Rydberg blockade on a king's graph with vacancies (47 atoms), at detuning Δ = 0

47 atoms sit on a square grid of spacing 1 (dots are empty):
  1  .  2  .  3  .  .  4
  5  6  7  8  9  . 10 11
 12 13 14 15 16 17 18 19
  . 20 21 22  .  . 23  .
 24 25 26 27 28 29 30 31
  .  . 32  . 33 34  . 35
 36 37  . 38 39  . 40 41
 42 43 44  .  . 45 46 47
A radius of 1.6 blockades 112 pairs. No such pair may be doubly excited. In units of half the Rabi frequency, H = −Σ σˣᵢ − Δk on the allowed configurations, where k counts excited atoms and Δ = 0. Bound the lowest energy E₀.

Bounds, including those on Hψ/ψ, ⟨k⟩ and the cliques' levels, are rounded outwards (lower ones down, upper ones up). Widths come from the printed bounds.

Keeping the blockade only inside the cliques {1}, {2,7,8}, {3}, {4,10,11}, {5,6,12,13}, {9,16,17}, {14,15,21,22}, {18,19,23}, {20,24,25}, {26,27,32}, {28,29,33,34}, {30,31,35}, {36,37,42,43}, {38,44}, {39,45}, {40,41,46,47} enlarges the space, which can only lower the energy. Each clique is then a superatom whose drive grows as √size, with lowest level −√4 = −2, −√3 > −1.733, −√2 > −1.415 and −√1 = −1, so E₀ ≥ −5×2 − 7×1.733 − 2×1.415 − 2×1 = −26.961. Keeping it inside the larger parts {1…23} and {24…47}, with 6558 and 15,389 states, certified diagonalization gives E₀ ≥ −11.041 − 12.044 = −23.085.

Off-diagonal elements are ≤ 0, so E₀ ≥ min Hψ/ψ for any ψ > 0 (Barta). The N(k) configurations with k excitations leave at most F(k) atoms free to be excited. Take ψ = 0.58ᵏ. Then Hψ/ψ (last column) is lowest for an excited set that leaves the most free:
k | N | F | −k/0.58 − 0.58F ≥
0 | 1 | 47 | −27.26
1 | 47 | 44 | −27.25
2 | 969 | 41 | −27.23
3 | 11,584 | 39 | −27.8
4 | 89,444 | 36 | −27.78
5 | 470,512 | 34 | −28.35
6 | 1,734,879 | 31 | −28.33
7 | 4,551,002 | 28 | −28.31
8 | 8,552,242 | 26 | −28.88
9 | 11,537,601 | 23 | −28.86
10 | 11,161,595 | 20 | −28.85
11 | 7,703,733 | 17 | −28.83
12 | 3,746,815 | 14 | −28.81
13 | 1,251,654 | 11 | −28.8
14 | 273,070 | 8 | −28.78
15 | 35,034 | 4 | −28.19
16 | 2006 | 0 | −27.59
So this ψ gives E₀ ≥ −28.88. From above, ψ = 0.5ᵏ weights the rows by N×0.25ᵏ, mostly k = 2 (3.1%), k = 3 (9.3%), k = 4 (17.9%), k = 5 (23.5%), k = 6 (21.7%), k = 7 (14.2%), k = 8 (6.7%) and k = 9 (2.3%). The unrounded weights give ⟨k⟩ ≥ 5.342, so E₀ ≤ −(2/0.5)⟨k⟩ ≤ −21.36.

Now let ψ be any function of k. Barta gives E₀ ≥ −28.67 if every ratio r(k) = ψ(k+1)/ψ(k) has F(k)r(k) ≤ 28.67 − k/r(k−1). Rounding each down:
  r(0) = 28.67/47 → 0.61
  r(1) = (28.67 − 1/0.61)/44 → 0.6143
  r(2) = (28.67 − 2/0.6143)/41 → 0.6198
  r(3) = (28.67 − 3/0.6198)/39 → 0.611
  then 0.6145, 0.6039, 0.6043, 0.6102, 0.5984, 0.5926, 0.5897, 0.5892, 0.5931, 0.6137, 0.7321, 2.0452
and finally 28.67 − 16/2.0452 ≈ 21 ≥ 0. This is a tridiagonal eigenproblem with squared off-diagonals (k+1)F(k) = 47, 88, 123, 156, 180, 204, 217, 224, 234, 230, 220, 204, 182, 154, 120, 64. Rayleigh's upper bound replaces F(k) by its mean (k+1)N(k+1)/N(k), giving 47, 82.5, 108, 124, 132, 133, 129, 120, 109, 96.7, 83.5, 70.0, 56.5, 42.8, 28.9, 14.7.

Barta's and Rayleigh's bounds, each optimized separately, with parameters counted after symmetry and widths relative to the 21.4 that driving provably gains:
  ψ(k), from the two tridiagonal eigenvalues (16 parameters): [−28.67, −21.40], 34%
The larger parts do better from below, and narrow that to [−23.085, −21.40], 7.9%.

Elsewhere ψ(k) gives [−10.20, −9.24] at Δ = −4, [−49.88, −39.04] at Δ = 2 and [−323.17, −320.73] at Δ = 20. For large Δ the ends approach −16Δ − 64/Δ and −16Δ − 14.7/Δ.